Ising model on the triangular lattice, with J₁, J₂ and J₄

The infinite triangular lattice consists of the integer points (x, y), with metric R² = x² + xy + y². Each site has a spin σ = ±1, and H = Σ J σᵢσⱼ, counting each pair once, with couplings labelled by symmetry class.

class | R² | example | pairs per site
1 | 1 | (0,0) to (1,0) | 3
2 | 3 | (0,0) to (1,1) | 3
4 | 7 | (0,0) to (2,1) | 6

Bound the ground-state energy per site, E₀, for (J₁, J₂, J₄) = (−3, 1, 1), (−3, 3, 2), (4, −1, −1), (2, 1, 1), (3, −1, 1) and (1, 1, −1).

With spatial averages C = ⟨σᵢσⱼ⟩, the energy per site is E = 3J₁C₁ + 3J₂C₂ + 6J₄C₄. An inequality that holds in every state of a small cluster can be averaged over all the cluster's symmetry images. That makes it a linear constraint on these moments in any configuration, periodic or not. Below, a, b, c, … are the values on a cluster's sites, in order, and brackets give the classes of their pairs. Each step adds a constraint that the last optimum violates, and minimizes E again. The steps were picked from a wider search, with the final certificate known.

For (−3, 1, 1), E = −9C₁ + 3C₂ + 6C₄. Term by term, E ≥ −18 at the moments (C₁, C₂, C₄) = (1, −1, −1).
On the triangle a (0,0), b (1,0), c (1,1) [ab, bc in class 1; ac in 2], ⟨(a−b+c)²⟩ = 3 − 4C₁ + 2C₂ ≥ 1, as the sum is odd, so L₁ = 1 − 2C₁ + C₂ ≥ 0. It was −2 at the last optimum; now linear programming gives E ≥ −12 at (1, 1, −1).
On the equilateral triangle a (3,0), b (0,1), c (1,3) [all pairs in class 4], (a+b+c)² ≥ 1 gives L₂ = 1 + 3C₄ ≥ 0. It was −2; now E ≥ −8 at (1, 1, −1/3).
On (0,0), (1,0), (2,1) [ab in 1; bc in 2; ac in 4], (a−b+c)² ≥ 1 gives L₃ = 1 − C₁ − C₂ + C₄ ≥ 0. It was −4/3; now E ≥ −20/3 at (5/9, 1/9, −1/3).
The certificate is E + 20/3 = 4L₁ + (5/3)L₂ + L₃, in which no term is negative. From above, a search of periodic cells suggests σ = −1 only where y ≡ 0, 1, 2 mod 6 (6-site cell). Per cell 4 of 18, 8 of 18 and 24 of 36 pairs are antiparallel, which matches the optimum, so E₀ = −20/3.
Relative to the ordering energy (a uniformly random configuration’s energy minus this one’s), 20/3, the gap went 170%, 80%, 20%, 0, and dropping one constraint reopens it to 110% (L₁), 50% (L₂) or 20% (L₃). For general couplings the multipliers are J₂ − J₁ on L₁, (J₁ + 2J₂ + 6J₄)/3 on L₂ and −J₁ − 2J₂ on L₃. Varying J₄ alone, the proof holds for J₄ ≥ 1/6. Below 1/6 the structure is beaten by σ = +1 everywhere, with moments (1, 1, 1).

For (−3, 3, 2), E = −9C₁ + 9C₂ + 12C₄. With L₁ to L₃, E ≥ −13 at (0, −1, −1/3).
On (2,0), (0,1), (1,2) [all pairs in class 2], (a+b+c)² ≥ 1 gives L₄ = 1 + 3C₂ ≥ 0. It was −2; now E ≥ −10 at (1/3, −1/3, −1/3).
The certificate is E + 10 = (9/2)L₁ + 4L₂ + (3/2)L₄. Take σ = −1 only where y ≡ 0, 1 mod 4 (4-site cell). Per cell 4 of 12, 8 of 12 and 16 of 24 pairs are antiparallel, which matches the optimum, so E₀ = −10.
Relative to the ordering energy, 10, the gap went 30%, 0, and dropping one constraint reopens it to 60% (L₁), 80% (L₂) or 30% (L₄). For general couplings the multipliers are −3J₁/2 on L₁, 2J₄ on L₂ and (J₁ + 2J₂)/2 on L₄. Varying J₄ alone, the proof holds for J₄ ≥ 0.

For (4, −1, −1), E = 12C₁ − 3C₂ − 6C₄. With L₁ to L₄, E ≥ −21 at (−1, 1, 1).
On (0,0), (1,0), (0,1) [all pairs in class 1], (a+b+c)² ≥ 1 gives L₅ = 1 + 3C₁ ≥ 0. It was −2; now E ≥ −13 at (−1/3, 1, 1).
On the sites of L₃, (a+b−c)² ≥ 1 gives L₆ = 1 + C₁ − C₂ − C₄ ≥ 0. It was −4/3; now E ≥ −9 at (−1/3, −1/3, 1).
On (0,0), (2,1), (1,2) [bc in 1; ab, ac in 4], (b+c−a)² ≥ 1 gives L₇ = 1 + C₁ − 2C₄ ≥ 0. It was −4/3; now E ≥ −7 at (−1/3, 1/3, 1/3).
The certificate is E + 7 = (5/2)L₅ + 3L₆ + (3/2)L₇. Take σ = −1 only where x − y ≡ 0, 1 mod 4 (4-site cell). Per cell 8 of 12, 4 of 12 and 8 of 24 pairs are antiparallel, which matches the optimum, so E₀ = −7.
Relative to the ordering energy, 7, the gap went 200%, 86%, 29%, 0, and dropping one constraint reopens it to 71% (L₅), 29% (L₆) or 29% (L₇). The simpler choice of σ = −1 only where x − y ≡ 0 mod 3 (3-site √3×√3 cell) has moments (−1/3, 1, −1/3), so the certificate's nonzero term is L₇ = 4/3, and it lies (3/2)·(4/3) = 2 above the lower bound.

For (2, 1, 1), E = 6C₁ + 3C₂ + 6C₄. With L₁ to L₇, E ≥ −5 at (−1/3, −1/3, −1/3).
The certificate is E + 5 = 2L₂ + L₄ + 2L₅. Take σ = −1 only where y ≡ 0 mod 2 (2-site cell). Per cell 4 of 6, 4 of 6 and 8 of 12 pairs are antiparallel, which matches the optimum, so E₀ = −5.
Relative to the ordering energy, 5, dropping one constraint reopens the gap to 80% (L₂), 40% (L₄) or 80% (L₅). The simpler choice of σ = +1 everywhere has moments (1, 1, 1), so the certificate's nonzero terms are L₂ = 4, L₄ = 4 and L₅ = 4, and it lies 2·4 + 4 + 2·4 = 20 above the lower bound.

For (3, −1, 1), E = 9C₁ − 3C₂ + 6C₄. With L₁ to L₇, E ≥ −8 at (−1/3, 1, −1/3).
The certificate is E + 8 = 2L₂ + 3L₅ + 3(1 − C₂). Take σ = −1 only where x − y ≡ 0 mod 3 (3-site √3×√3 cell). Per cell 6 of 9, 0 of 9 and 12 of 18 pairs are antiparallel, which matches the optimum, so E₀ = −8.
Relative to the ordering energy, 8, dropping one constraint reopens the gap to 25% (L₂) or 50% (L₅). For general couplings the multipliers are 2J₄ on L₂, J₁ on L₅ and −3J₂ on (1 − C₂). Varying J₂ alone, the proof holds for J₂ ≤ 0. Above 0 the structure is beaten by σ = −1 only where y ≡ 0 mod 2 (2-site cell), with moments (−1/3, −1/3, −1/3).

For (1, 1, −1), E = 3C₁ + 3C₂ − 6C₄. With L₁ to L₇, E ≥ −4 at (−1/3, −1/3, 1/3).
On a (2,−2), b (0,0), c (1,0), d (2,0), e (0,1), f (1,1) [bc, be, cd, ce, cf, df, ef in 1; ac, bf, de in 2; ab, ad, bd in a further class 3, with R² = 4; ae, af in 4], ⟨(2b+2c+2d+2e+2f−a)²⟩ = 21 + 56C₁ + 12C₂ − 8C₄ ≥ 1, so L₈ = 5 + 14C₁ + 3C₂ − 2C₄ ≥ 0. It was −4/3, but (−3/13, −1/3, 5/13) still reaches −4.
On (1,0), (3,1), (0,2) [ac in 2; ab, bc in 4], (a−b+c)² ≥ 1 gives L₉ = 1 + C₂ − 2C₄ ≥ 0. It was −4/39; now E ≥ −15/4 at (−1/4, −1/4, 3/8).
On a (0,0), b (1,0), c (2,0), d (1,1), e (2,1), f (0,2), g (1,2) [ab, bc, bd, cd, ce, de, df, dg, eg, fg in 1; ad, be, bf, cg, ef in 2; ac, af, bg, cf in 3; ae, ag in 4], ⟨(b+c+d+e+f+g−a)²⟩ = 7 + 16C₁ + 6C₂ − 4C₄ ≥ 1, so L₁₀ = 3 + 8C₁ + 3C₂ − 2C₄ ≥ 0. It was −1/2; now E ≥ −18/5 at (−1/5, −1/5, 2/5).
On a (2,−1), b (0,0), c (1,0), d (2,0), e (0,1), f (1,1), g (2,1), k (0,2), l (1,2), add these lines, whose means follow the arrows:
  5(gl + kl) + 2(cd + ce + cf + df + dg + ef + ek + fg + fk + fl) → 30C₁
  5gk + 3ab + 2(cg + ck + de + dl + el) → 18C₂
  −3(ak + al + bg + bl) → −12C₄
  2(cl + dk + eg) − 3(ag + bk) → 0, in class 3
Over 2⁹ states the least sum is −12, so L₁₁ = 2 + 5C₁ + 3C₂ − 2C₄ ≥ 0. It was −2/5; now E ≥ −24/7 at (−1/7, −1/7, 3/7).
The certificate is E + 24/7 = (6/7)L₇ + (12/7)L₉ + (3/7)L₁₁. Take σ = −1 only where 2x − y ≡ 0, 1, 5 mod 7 (7-site √7×√7 cell). Per cell 12 of 21, 12 of 21 and 12 of 42 pairs are antiparallel, which matches the optimum, so E₀ = −24/7.
Relative to the ordering energy, 24/7, the gap went 17%, 17%, 9.4%, 5.0%, 0, and dropping one constraint reopens it to 11% (L₇), 17% (L₉) or 5.0% (L₁₁). As C₂ = −1/7 − (5/7)L₇ + (4/7)L₉ + (1/7)L₁₁, any configuration within ε of E₀ has −1/7 − (5/6)ε ≤ C₂ ≤ −1/7 + (1/3)ε.

The searches whose results were kept took 0.9 s.